8 repelling beads joined by 10 springs

Classical beads a to h move in three dimensions. Each of the springs ab, bc, bd, cd, ch, de, ef, eh, fg, fh has the energy r²/2, and each of the 28 pairs of beads adds 1/r², r being their distance. Springs can cross. Enclose the lowest energy E₀.

Bounds are rounded outwards (lower ones down, upper ones up), the best c down, and energies in other dimensions up. Gaps come from the printed bounds.

For any w > 0, 1/r² ≥ m(w) − wr²/2 with m = √(2w), and equality at w = 2/r⁴. Giving each pair a weight w leaves Σ m(w) plus a quadratic form in the positions, with the matrix Ω = L − L(w), where L is the springs' graph Laplacian and L(w) that of the weights. So Ω ⪰ 0 proves E₀ ≥ Σ m(w).

Equal weights. The degrees are 1, 3, 3, 3, 3, 3, 1, 3, and det(λ − L) = λ(λ − 1)(λ − 2)(λ − 3)(λ − 4)(λ − 5)(λ² − 5λ + 2). Its lowest nonzero root, 0.4384, must cover the eigenvalue 8w of L(w), so w = 0.0548 and E₀ ≥ 9.26.

Paths. There are 10, 10, 5, 2, 1 pairs at graph distances D = 1, 2, 3, 4, 5. Try w = c/D⁴. By Cauchy–Schwarz a pair's r² is at most D times the sum of r² along a shortest path, so it loads each spring there by c/D³, shared equally among such paths. The loads, divided by c, are
ch de: 1 + 3/8 + (5/2)/27 + 1/64 + (1/2)/125 = 1.4872
ab fg: 1 + 2/8 + 2/27 + 1/64 + 1/125 = 1.3477
bc bd ef fh: 1 + 2/8 + (3/2)/27 + 1/64 + (1/2)/125 = 1.3252
cd eh: 1 + 1/8 = 1.125
Loads up to 1 keep Ω ⪰ 0, so c ≈ 0.6724. The unrounded c gives m ≈ 1.1597, 0.2899, 0.1289, 0.0725, 0.0464 and E₀ ≥ 15.33. Testing Ω directly allows c = 0.7338, for 16.01.

Free weights. E is convex in the Gram matrix of the beads, so its minimum in 7 dimensions is easy to find, and its unrounded distances give the best w, here rounded down.
pairs | D | r | w | m
ab fg | 1 | 1.285 | 0.732 | 1.20996
bc bd ef fh | 1 | 1.290 | 0.723 | 1.20250
cd eh | 1 | 1.218 | 0.907 | 1.34685
ch de | 1 | 1.366 | 0.573 | 1.07051
ac ad eg gh | 2 | 2.498 | 0.0513 | 0.32031
be bh cf df | 2 | 2.576 | 0.0454 | 0.30133
ce dh | 2 | 1.831 | 0.178 | 0.59666
ae ah cg dg | 3 | 3.837 | 0.00922 | 0.13579
bf | 3 | 3.640 | 0.0113 | 0.15033
af bg | 4 | 4.925 | 0.00339 | 0.08234
ag | 5 | 6.211 | 0.00134 | 0.05177
Ω has the diagonal 0.142, 0.717, 0.513, 0.513, 0.513, 0.717, 0.142, 0.513, and exact elimination finds only the positive pivots 0.142, 0.212, 0.341, 0.134, 0.05, 0.02, 0.001. So E₀ ≥ 16.6544. Weights of 14 digits (<0.01 s) give 16.660384, and with the best of 150 descents in 3D,
16.660384 ≤ E₀ ≤ 16.660385.

Relative to the upper bound, the gap is 44% with equal weights, 8.0% with paths, 3.9% with the best c and under 0.0001% with free weights. The relaxed optimum spans 2 dimensions (numerically), with Σx² = 27.8, 1.48 along its principal axes. In a ground state the form ½ Σ Ω_ij x_i·x_j of the 14-digit weights can't exceed their gap, 1×10⁻⁶. Past its lowest 3, the eigenvalues of that Ω exceed 0.070, so the squared distances from a plane sum to at most 3×10⁻⁵. In 1D the best found is 19.782.